The one-dimensional exponential model of B²⁺

Three electrons on a continuous line repel by w(r) = exp(−r/2), in atomic units. A nucleus of charge 5 attracts each with v(x) = −5 exp(−|x|/2). E is the lowest doublet, and E′ the second doublet.

Bounds, including those on v, orbital energies and Onsager's cost, are rounded outwards (lower ones down, upper ones up). Gaps and the percentage recovered come from the printed numbers.

Cutting the line at ±10 with Neumann conditions can only lower E, and v ≥ −0.034 outside. With one, two or three electrons out there, their repulsion dropped and the rest bounded as below, the energy is at least −6.595 − 0.034 = −6.629, −3.667 − 2 × 0.034 = −3.735 or −3 × 0.034 = −0.102. So a lower bound for |x| < 10 holds on the whole line, up to −6.629.

At the nucleus, v(0) = −5. Inside the cuts, orbitals 1 to 8 have energies of at least −3.667, −2.192, −1.430, −0.861, −0.494, −0.236, −0.097, −0.017. Dropping w gives E ≥ −2 × 3.667 − 2.192 = −9.526.

Onsager: w is positive definite, so the three electrons with countercharge 2.1 at 0 have energy ≥ 0, self-terms included. In place of their repulsion, v becomes −2.9 exp(−|x|/2), at a cost of ½(3 + 2.1²)w(0) ≤ 3.705. The new levels inside the cuts give E ≥ −2 × 1.994 − 1.030 − 3.705 = −8.723, recovering 45% of w's effect (about 1.78).

A preliminary trial state gives E ≤ −7.74. Bazley's inequality w ≥ P[P(w + c)⁻¹P]⁻¹P − c holds for any projection P and shift c > 0. If P keeps the orbital products with energy under the cutoff −7.74 + 3c, all others stay at or above −7.74, and a finite matrix gives the bound. Projected singly, the pairs in the orbitals (1,1,2), even or odd under exchange, would trade means for harmonic means:
pair | number | ⟨w⟩ | 1/⟨1/(w + 0.15)⟩ − 0.15
(1,1) even | 1 | 0.747 | 0.711
(1,2) odd | 1.5 | 0.589 − 0.082 ≈ 0.507 | 0.470
(1,2) even | 0.5 | 0.589 + 0.082 ≈ 0.671 | 0.616
First order is about −9.526 + 0.747 + 1.5 × 0.507 + 0.5 × 0.671 ≈ −7.683. The cutoff −7.29 keeps eight doublets and gives −7.797. The best trial state's main configurations in the first eight orbitals have these uncertified weights.
orbitals | energy | in that matrix's lowest state | in the best trial state (hard-wall orbitals)
(1,1,2) | −2 × 3.667 − 2.192 = −9.526 | 0.9704 | 0.9563
(1,1,4) | −2 × 3.667 − 0.861 = −8.195 | 0.0289 | 0.0309
(1,2,3) | −3.667 − 2.192 − 1.430 = −7.289 | left out | 0.0109
(1,1,6) | −2 × 3.667 − 0.236 = −7.570 | 0.0005 | 0.0007
(1,2,5) | −3.667 − 2.192 − 0.494 = −6.353 | left out | 0.0003
(1,1,8) | −2 × 3.667 − 0.017 = −7.351 | 0.0001 | 0.0002
all others | – | 0.0001 | 0.0007

Rayleigh–Ritz with walls at ±10 gives upper bounds, and gaps are relative to w's effect, 1.78.
c | cutoff | Neumann states | lower | upper | gap | time
0.15 | −7.29 | 8 | −7.797 | −7.715 | 4.6% | 30 ms
0.5 | −6.24 | 20 | −7.755 | −7.739 | 0.90% | 30 ms
1 | −4.74 | 63 | −7.7462 | −7.7408 | 0.30% | 40 ms
2 | −1.74 | 394 | −7.7429 | −7.7414 | 0.084% | 0.12 s
3 | 1.26 | 1311 | −7.74225 | −7.74166 | 0.033% | 0.88 s
At the fixed cutoff −1.74, c = 0.1 gives −7.7469, c = 1 gives −7.7438, c = 2 gives −7.7429 and c = 2.2 gives only the omitted states' −1.74 − 3 × 2.2 = −8.34. Altogether −7.74225 ≤ E ≤ −7.74166.

The same method encloses the other state.
state | bound without w (inside the cuts) | main orbitals and weight | lower | upper | minus E
second doublet | −8.764 | (1,1,3), 90% | −7.22710 | −7.22659 | [0.51456, 0.51566]

Heavier nuclei give:
nuclear charge | E | E′ − E
6 | [−9.9050, −9.9033] | [0.6645, 0.6677]
7 | [−12.11974, −12.11895] | [0.80720, 0.80866]
9 | [−16.66819, −16.66724] | [1.07145, 1.07322]